A sum of squares for three coupled anharmonic coordinates

(a) A particle in three dimensions has H = −∇² + V with V = 9x⁴ + 4y²z² + 4x²z + y² + 4z² (ħ²/2m = 1). E₀ is its lowest energy. Enclose E₀ between a sum of squares and a Gaussian.
(b) As in (a), with V = 9x⁴ + 4y²z² + 4x²z + 2y² + 4z².
(c) As in (a), with V = 9x⁴ + 4y²z² + 4x²z + 9y² + 4z².

Bounds are rounded outwards (lower ones down, upper ones up). Gaps and percentages come from the rounded numbers as printed.

(a) For any real vector field W, H = ΣAᵢ†Aᵢ + U with Aᵢ = ∂ᵢ + Wᵢ and U = V + div W − |W|². So E₀ ≥ min U.

W = (x, y, z) has div W = 3 and |W|² = x² + y² + z², so
  U = 9x⁴ + 4y²z² + 4x²z − x² + 3z² + 3
    = 9(x² + 2z/9 − 1/18)² + 4y²z² + (23/9)(z + 1/23)² + 273/92
and E₀ ≥ 273/92 > 2.96.

W = (2x, y, 3z/2) has div W = 9/2 and |W|² = 4x² + y² + 9z²/4, so
  U = 9x⁴ + 4y²z² + 4x²z − 4x² + 7z²/4 + 9/2
    = 9(x² + 2z/9 − 2/9)² + 4y²z² + (47/36)(z + 16/47)² + 367/94
and E₀ ≥ 367/94 > 3.90.

W = (2x, y, 7z/4 + 1/4) has div W = 19/4 and |W|² = 4x² + y² + 49z²/16 + 7z/8 + 1/16, so
  U = 9x⁴ + 4y²z² + 4x²z − 4x² + 15z²/16 − 7z/8 + 75/16
    = 9(x² + 2z/9 − 2/9)² + 4y²z² + (71/144)(z + 1/71)² + 1205/284
and E₀ ≥ 1205/284 > 4.24.

W = (2x, y, x² + 2z) has div W = 5 and |W|² = x⁴ + 4x²z + 4x² + y² + 4z², so
  U = 8x⁴ + 4y²z² − 4x² + 5
    = 8(x² − 1/4)² + 4y²z² + 9/2
and E₀ ≥ 9/2 = 4.5.

Upper bound. Let ψ² be Gaussian with variances (α, β, δ) and mean (0, 0, z₀), so that its kinetic energy is 1/(4α) + 1/(4β) + 1/(4δ). Here ⟨V⟩ = 27α² + 4z₀²β + 4βδ + 4z₀α + β + 4z₀² + 4δ. With α = 1/6, β = 1/3, δ = 1/4 and z₀ = −1/15, E₀ ≤ (3/2 + 3/4 + 1) + (3/4 + 229/675 − 2/45 + 1/3 + 229/225) = 3811/675 < 5.65.

So 4.50 ≤ E₀ ≤ 5.65, a gap of 21% of the zero-point energy. Numerically (uncertified) E₀ ≈ 5.536. On the same scale the lower bounds 2.96, 3.90, 4.24 and 4.50 miss it by 47%, 30%, 23% and 19%, and the upper by 2.1%.

(b) W = (7x/5, 7y/5, 7z/5) has div W = 21/5 and |W|² = 49x²/25 + 49y²/25 + 49z²/25, so
  U = 9x⁴ + 4y²z² + 4x²z − 49x²/25 + y²/25 + 51z²/25 + 21/5
    = 9(x² + 2z/9 − 1/9)² + 4y²z² + x²/25 + y²/25 + (359/225)(z + 50/359)² + 7284/1795
and E₀ ≥ 7284/1795 > 4.05.

W = (5x/3, 4y/3, 5z/3) has div W = 14/3 and |W|² = 25x²/9 + 16y²/9 + 25z²/9, so
  U = 9x⁴ + 4y²z² + 4x²z − 25x²/9 + 2y²/9 + 11z²/9 + 14/3
    = 9(x² + 2z/9 − 14/81)² + 4y²z² + x²/3 + 2y²/9 + (7/9)(z + 4/9)² + 3094/729
and E₀ ≥ 3094/729 > 4.24.

W = (2x, 7y/5, 9z/5 + 1/5) has div W = 26/5 and |W|² = 4x² + 49y²/25 + 81z²/25 + 18z/25 + 1/25, so
  U = 9x⁴ + 4y²z² + 4x²z − 4x² + y²/25 + 19z²/25 − 18z/25 + 129/25
    = 9(x² + 2z/9 − 2/9)² + 4y²z² + y²/25 + (71/225)(z + 19/71)² + 1666/355
and E₀ ≥ 1666/355 > 4.69.

W = (2x, 4y/3, x² + 2z) has div W = 16/3 and |W|² = x⁴ + 4x²z + 4x² + 16y²/9 + 4z², so
  U = 8x⁴ + 4y²z² − 4x² + 2y²/9 + 16/3
    = 8(x² − 1/4)² + 4y²z² + 2y²/9 + 29/6
and E₀ ≥ 29/6 > 4.83.

Upper bound. Here ⟨V⟩ = 27α² + 4z₀²β + 4βδ + 4z₀α + 2β + 4z₀² + 4δ. With α = 1/6, β = 1/4, δ = 1/4 and z₀ = −1/15, E₀ ≤ (3/2 + 1 + 1) + (3/4 + 229/900 − 2/45 + 1/2 + 229/225) = 269/45 < 5.98.

So 4.83 ≤ E₀ ≤ 5.98, a gap of 20% of the zero-point energy. Numerically (uncertified) E₀ ≈ 5.870. On the same scale the lower bounds 4.05, 4.24, 4.69 and 4.83 miss it by 31%, 28%, 20% and 18%, and the upper by 1.9%.

(c) W = (5x/3, 5y/3, 5z/3) has div W = 5 and |W|² = 25x²/9 + 25y²/9 + 25z²/9, so
  U = 9x⁴ + 4y²z² + 4x²z − 25x²/9 + 56y²/9 + 11z²/9 + 5
    = 9(x² + 2z/9 − 14/81)² + 4y²z² + x²/3 + 56y²/9 + (7/9)(z + 4/9)² + 3337/729
and E₀ ≥ 3337/729 > 4.577.

W = (2x, 3y, 3z/2) has div W = 13/2 and |W|² = 4x² + 9y² + 9z²/4, so
  U = 9x⁴ + 4y²z² + 4x²z − 4x² + 7z²/4 + 13/2
    = 9(x² + 2z/9 − 2/9)² + 4y²z² + (47/36)(z + 16/47)² + 555/94
and E₀ ≥ 555/94 > 5.904.

W = (2x, 3y, 9z/5 + 1/5) has div W = 34/5 and |W|² = 4x² + 9y² + 81z²/25 + 18z/25 + 1/25, so
  U = 9x⁴ + 4y²z² + 4x²z − 4x² + 19z²/25 − 18z/25 + 169/25
    = 9(x² + 2z/9 − 2/9)² + 4y²z² + (71/225)(z + 19/71)² + 2234/355
and E₀ ≥ 2234/355 > 6.292.

Upper bound. Here ⟨V⟩ = 27α² + 4z₀²β + 4βδ + 4z₀α + 9β + 4z₀² + 4δ. With α = 1/6, β = 1/6, δ = 1/4 and z₀ = −1/15, E₀ ≤ (3/2 + 3/2 + 1) + (3/4 + 229/1350 − 2/45 + 3/2 + 229/225) = 19961/2700 < 7.393.

So 6.292 ≤ E₀ ≤ 7.393, a gap of 15% of the zero-point energy. Numerically (uncertified) E₀ ≈ 7.3203. On the same scale the lower bounds 4.577, 5.904 and 6.292 miss it by 37%, 19% and 14%, and the upper by 0.99%.